Effective mass along ∇z from the ground state's density, in a hexagonal lattice with space group P3̄m1

In the infinite continuum, H = −∇² + (∇²√ρ)/√ρ has ground state √ρ, where

ρ = 1 − 0.4 C₁ + 0.2 C₂
C₁ = cos z
C₂ = cos(x − z) + cos(y + z) + cos(x − y + z)

The coordinates are the phases of the reciprocal basis vectors, in which ∇² = ∂x² + ∂x∂y + ∂y² + 0.5∂z². For small k along ∇z the lowest band is φ|k|². Bound φ = m/m*, which is also a mean-field condensate's superfluid fraction at this density.

Bounds are rounded outwards (lower ones down, upper ones up). Percentages come from the printed numbers.

For periodic u, the state √ρ exp(iκ(z + u)) has energy κ²J, where J = ⟨ρ|∇(z + u)|²⟩ is a mean over the cell. The best u is exact to order κ², so φ = min J/0.5. Subdividing the cell proves 0.12 ≤ ρ ≤ 1.88, so φ ≥ 0.12. By Cauchy–Schwarz, any conserved current also gives a lower bound. A uniform one gives φ ≥ 1/⟨1/ρ⟩ ≥ 0.81, and straight streamlines (Leggett) the mean of each line's harmonic mean, φ ≥ 0.83. At fixed z, ρ averages to 1 − 0.4 cos z, so the best u(z) gives the harmonic mean of that, φ ≤ 0.92.

Any u has a residual r = ∇·ρ∇(z + u), and correcting it would lower J by exactly ⟨r (−∇·ρ∇)⁻¹ r⟩. Replacing ρ there by its extremes puts the minimum between J − R/0.12 and J − R/1.88, where R = ⟨r (−∇²)⁻¹ r⟩. These seven waves are needed, with −∇²f = tf:

wave | t | mean square
f₁ = sin z | 0.5 | 1/2
f₂ = sin(x − z) − sin(y + z) − sin(x − y + z) | 1.5 | 3/2
f₃ = sin x − sin y − sin(x − y) | 1 | 3/2
f₄ = sin 2z | 2 | 1/2
f₅ = sin(x + 2z) − sin(y − 2z) − sin(x − y − 2z) | 3 | 3/2
f₆ = sin(x − 2z) − sin(y + 2z) − sin(x − y + 2z) | 3 | 3/2
f₇ = sin(2x − 2z) − sin(2y + 2z) − sin(2x − 2y + 2z) | 6 | 3/2

∇z·∇C₁ = −0.5 f₁ and ∇z·∇C₂ = 0.5 f₂. So u = 0 has r = 0.2 f₁ + 0.1 f₂ and R = 0.2²×(1/2)/0.5 + 0.1²×(3/2)/1.5 ≈ 0.05000, giving 0.16 ≤ φ ≤ 0.95, which gains nothing from below. Next vary u in f₁ and f₂.

−∇·(C₁∇f₁) = (1/2) f₄
−∇·(C₂∇f₁) = −(1/2) f₆
−∇·(C₁∇f₂) = (1/2) f₃ + f₆
−∇·(C₂∇f₂) = −(3/2) f₅ + (3/2) f₇

With coefficients c₁ and c₂, J = 0.5 − 0.2 c₁ − 0.3 c₂ + 0.25 c₁² + 2.25 c₂². Near its minimum, u = 0.4 f₁ + 0.07 f₂ has J ≈ 0.4500 and
r = −0.005 f₂ + 0.014 f₃ + 0.08 f₄ + 0.021 f₅ + 0.068 f₆ − 0.021 f₇.
Then R ≈ 0.00456 (its largest parts being 51% from f₆, 35% from f₄ and 6.4% from f₃), so 0.824 ≤ φ ≤ 0.896. The best u has the symmetry of ∇z·∇ρ, and all such waves up to a cutoff give:

symmetrized waves in u | J/0.5 ≤ | φ ≥ | φ ≤ | width/(1 − φ) | time
4 with t ≤ 1.5 | 0.900 | 0.829 | 0.895 | 59% | 1 ms
9 with t ≤ 4 | 0.891 | 0.879 | 0.890 | 9.9% | 1 ms
21 with t ≤ 7.5 | 0.8891 | 0.8864 | 0.8889 | 2.2% | 1 ms
47 with t ≤ 13.5 | 0.88860 | 0.88831 | 0.88858 | 0.24% | 2 ms
107 with t ≤ 25.5 | 0.888538 | 0.888517 | 0.888537 | 0.018% | 5 ms
239 with t ≤ 47.5 | 0.88853333 | 0.88853249 | 0.88853328 | 0.00071% | 7 ms

So 1.1254502 ≤ m*/m ≤ 1.1254513. Second order in ρ − 1 gives 1 − 0.05000/0.5, which is provably too high, by about 10% of 1 − φ. Along ∇x, φ lies in [0.977, 0.978], so that direction is lighter.

Changing the modulation gives:

ρ | second order | certified φ
1 − 0.2 C₁ + 0.1 C₂ | 0.975 | [0.974, 0.975]
1 + 0.2 C₂ | 0.980 | [0.979, 0.980]
1 − 0.4 C₁ | 0.920 | [0.916, 0.917]